A donor in a parabolic well

The confinement has ω_z = 2. In effective atomic units and without spin, H = ½p² + 2z² − 1/r. Enclose E, the lowest level with L_z = m = 0 and odd parity under z → −z, in the 3D continuum.

Bounds, including intermediate ones, are rounded outwards (lower ones down, upper ones up). Gaps and percentages come from the printed numbers.

Expanded, H = H₀ − 1/r with H₀ = ½p² + 2z². Its spectrum in the sector starts at E₀ = 1.5·2 = 3.

Dropping the harmonic terms leaves the Coulomb level n = 2, so E ≥ −1/8. Giving 0.13p² to the attraction puts its level n = 2 at −0.125/0.26. Then H₀ − 0.13p² starts at 3·√0.74 ≥ 2.5806. Together, E ≥ 2.0998. From above, the trial function r e^(−λr) with nℓ = 2p has ⟨H⟩ = 0.5λ² − 0.5λ + 9/λ², and λ = 2.2 gives E ≤ 3.1796.

To prove E ≥ ε, show that H − ε has no negative eigenvalue. For a share t of the kinetic energy, write H − ε = [t(p² + λ²)/2 − 1/r] + W. The bracket is diagonal in the Sturmians, which are Coulomb functions with the common exponent λ and ⟨1/r⟩ = 1. Its entries are tλn − 1, with n = radial nodes + ℓ + 1, so only the first few are negative. If W ≥ 0, then W ≥ WP(PWP)⁻¹PW for any projector P (Aronszajn), and with P on a few Sturmians that leaves a finite matrix. For one function φ, with w = ⟨s, Wφ⟩ on each Sturmian s, the determinant changes sign, so that one negative eigenvalue is lifted, if ⟨φ, Wφ⟩ + Σw²/(tλn − 1) < 0. Sturmians left out of a table have w = 0.

Take t = 0.16, λ = 2.5 and ε = 2.23. Then H₀ − 0.08p² starts at 3·√0.84 ≥ 2.7495. That is at least ε + tλ²/2 = 2.73, so W ≥ 0. For the single Sturmian φ with nℓ = 2p,
  Wφ = [4.2/r − 5.355 + 2z²]φ.
The table has each operator's element between s and φ at λ = 1. By scaling, w is their sum with the weights −5.355/2.5 = −2.142 and 2/2.5³ = 0.128, plus 4.2 for s = φ.
s (nℓ) | overlap | z² | w | tλn − 1 | w²/(tλn − 1)
2p | 2 | 9 | 1.068 | −0.2 | −5.703
3p | −1 | −27/2 | 0.4140 | 0.2 | 0.8570
4p | 0 | 27√10/10 | 1.093 | 0.6 | 1.991
4f | 0 | 12√10/5 | 0.9715 | 0.6 | 1.573
5p | 0 | −9√5/10 | −0.2576 | 1 | 0.06636
5f | 0 | −6√5/5 | −0.3435 | 1 | 0.1180
The last column and ⟨φ, Wφ⟩ = 1.068 add up to −0.030 < 0. That lifts the bracket's only negative entry, so E ≥ 2.23.

Now P takes all Sturmians with n ≤ N. The upper bound is Rayleigh–Ritz's in the same shells, with its own λ, and both are checked in interval arithmetic.
N | functions | λ | t | lower | upper | gap/binding | seconds, given λ
2 | 1 | 2.5 | 0.16 | 2.23 | 3.18 | 1.8 | 0.008
3 | 2 | 3.5 | 0.095 | 2.24 | 2.97 | 1.4 | 0.008
4 | 4 | 2.7 | 0.125 | 2.34 | 2.65 | 0.58 | 0.009
6 | 9 | 3 | 0.097 | 2.405 | 2.526 | 0.23 | 0.01
8 | 16 | 3 | 0.093 | 2.433 | 2.490 | 0.11 | 0.01
11 | 30 | 3 | 0.089 | 2.458 | 2.4770 | 0.036 | 0.02
15 | 56 | 4 | 0.055 | 2.4665 | 2.4708 | 0.0081 | 0.01
21 | 110 | 4 | 0.055 | 2.46926 | 2.469616 | 6.7e-4 | 0.02
29 | 210 | 4 | 0.055 | 2.469517 | 2.4695346 | 3.3e-5 | 0.09
41 | 420 | 5 | 0.037 | 2.46953162 | 2.46953187 | 4.7e-7 | 0.2
The binding energy obeys 0.53046813 ≤ E₀ − E ≤ 0.53046838, and relative gaps use its lower end. The earlier lower bounds fall short of the best upper one by 489% (free atom), 70% (shared kinetic energy) and 45% (one-function projection).

Keeping only the lowest angular momenta, at N = 29 and the same λ, with t searched afresh:
max ℓ | its weight in ψ at N = 41 (uncertified) | lower | upper
1 | 0.7174 | 2.25 | 2.90
3 | 0.2055 | 2.375 | 2.60
5 | 0.0552 | 2.423 | 2.516
7 | 0.0154 | 2.445 | 2.488
9 | 0.0045 | 2.458 | 2.4768

The best Ritz function's moments (uncertified), with the first trial's in brackets, are ⟨1/r⟩ ≈ 0.761 (1.10), ⟨x² + y²⟩ ≈ 2.54 (0.620) and ⟨z²⟩ ≈ 0.713 (0.930).

Other levels, bounded the same way:
sector | level | lower | upper | level − E ≥ | ≤
m = 0, even in z | 1 | 0.15213 | 0.15215 | −2.31741 | −2.31738
m = 1, even in z | 1 | 0.79596 | 0.79612 | −1.67358 | −1.67341
m = 1, odd in z | 1 | 2.8153 | 2.8167 | 0.3457 | 0.3472

Varying a factor on the confining frequencies:
factor | E₀ | binding at least | at most
0.3 | 0.9 | 0.37193 | 0.37194
0.7 | 2.1 | 0.47887 | 0.47888
1 | 3 | 0.53046 | 0.53047
1.4 | 4.2 | 0.58255 | 0.58256